Exactly solvable pieces for the mixed-spin (1, 5/2) Heisenberg model on the bond-decorated hexagonal close-packed lattice, J = (1, 1/2)

Spins 1 (A sites) and 5/2 (B and C sites) sit on the infinite hexagonal close-packed lattice with an extra site on every bond. Its 3D cell has 14 sites (A1, A2, B1 to B6, C1 to C6), and B3(0,1,0) is B3 shifted by (0,1,0) cells. Each cell's 24 bonds form two symmetry classes:
class 1, J₁ = 1: A1–B3, A1–B3(0,1,0), A1–B4, A1–B4(1,1,0), A1–B6, A1–B6(−1,0,0), A2–B1, A2–B1(−1,0,0), A2–B2, A2–B2(1,1,0), A2–B5, A2–B5(0,−1,0) (making sheets)
class 2, J₂ = 1/2: A1–C1, A1–C2, A1–C3, A1–C4, A1–C5, A1–C6(−1,0,0), A2–C1(0,−1,1), A2–C2, A2–C3(1,0,1), A2–C4(0,−1,0), A2–C5(0,0,1), A2–C6 (making a connected net)
H = Σ J Sᵢ·Sⱼ counts each bond once, with ħ = 1. Bound the ground-state energy per site, e.

Decimal bounds are rounded outwards (lower ones down, upper ones up). Gaps and percentages come from the printed numbers.

Let cₖ be the mean of ⟨S·S⟩ over class k. The classes have 6/7 and 6/7 bonds per site, so e = (6/7)c₁ + (3/7)c₂. An operator inequality on a small piece, averaged over its symmetry copies, constrains c₁ and c₂ in any state. Minimizing e under such constraints gives a lower bound. A piece's sites are numbered as listed, and a sum of spins shares its letter with its quantum number.

Single bonds allow −7/2 ≤ c₁, c₂ ≤ 5/2 for spins 1 and 5/2, so e ≥ −9/2, with the optimum c = (−7/2, −7/2).

Stars.
(a) On the six-arm star {A1, B3, B4, B6, B3(0,1,0), B6(−1,0,0), B4(1,1,0)}, K = S₂+…+S₇ and T = S₁+K give S₁·K = (1/2)T(T+1) − (1/2)K(K+1) − 1, with minimum −16 at (K, T) = (15, 14) (next −15 at (14, 13), then −14 at (13, 12)). Its six bonds of class 1 give 6c₁ ≥ −16, which the last optimum's −21 violates.
(b) On the twelve-arm star {A1, B3, B4, B6, C1, C2, C3, C4, C5, B3(0,1,0), B6(−1,0,0), C6(−1,0,0), B4(1,1,0)}, K = S₂+…+S₁₃ and T = S₁+K give S₁·K = (1/2)T(T+1) − (1/2)K(K+1) − 1, with minimum −31 at (K, T) = (30, 29) (next −30 at (29, 28), then −29 at (28, 27)). Its six class-1 and six class-2 bonds give 6c₁ + 6c₂ ≥ −31, which the last optimum's −42 violates.
By (a) and (b), e = (1/14)(6c₁) + (1/14)(6c₁ + 6c₂) ≥ −8/7 − 31/14 = −47/14, now at c = (−8/3, −5/2).

Trial states give upper bounds.
Put B1, B2, B3, B4, B5, B6, C1, C2, C3, C4, C5 and C6 down and A1 and A2 up in every cell. Then 12 of 12 and 12 of 12 bonds are antiparallel, so c = (−5/2, −5/2) and e ≤ −45/14 < −3.2142.
On each antiparallel bond, with i up and j down, now apply exp(−2iθ SˣᵢSʸⱼ), and write s = sin θ, u = cos θ. These gates commute, and a partner of spin S shortens a site's mean spin by u^(2S). Summing 2S over a site's partners gives m = 60 (A1, A2) and 4 (B1, B2, B3, B4, B5, B6, C1, C2, C3, C4, C5, C6). With g = uᵐ⁻¹, a gated bond's ⟨S·S⟩ is multiplied by gᵢgⱼ + s(gᵢ + gⱼ):
  c₁ = −(5/2)u⁶² − (5/2)su³ − (5/2)su⁵⁹
  c₂ = −(5/2)u⁶² − (5/2)su³ − (5/2)su⁵⁹
At s = 0.03, c ≈ (−2.57912, −2.57912) and e ≤ −3.3160.

Each row keeps the pieces above it, except in the last column. Gaps run from the exact fractions above to the −3.3160 of the gated state, relative to its magnitude.
pieces added | inequalities kept for these pieces (the strongest for each left side) | e ≥ | gap | e ≥ from these and single bonds
single bonds | 4 | −4.5000 | 36% | −4.5000
stars | 7 | −3.3572 | 1.2% | −3.3572
Of the inequalities kept in all rows together, five aren't printed above, as no bound in the table needs them.

So −3.3572 ≤ e ≤ −3.3160. The gated state leaves slack 0.5253 in (a) and 0.0506 in (b). Multiplied by 1/14 and 1/14, that is 91% and 9% of the gap of 0.0412. With e ≤ −3.3160, the inequalities above force −2.667 ≤ c₁ ≤ −2.570; −2.596 ≤ c₂ ≤ −2.404. Separable pairs have c₁ ≥ −5/2, so there are entangled bonds in class 1.

Varying J₂ alone also uses:
  6c₂ ≥ −16, from equal weights on the six-arm star {A1, C1, C2, C3, C4, C5, C6(−1,0,0)}
The bound is then a broken line:
J₂ | optimal c | e ≥
0 to 1 | (−8/3, −5/2) | −16/7 − (15/7)J₂
1 to 2 | (−5/2, −8/3) | −15/7 − (16/7)J₂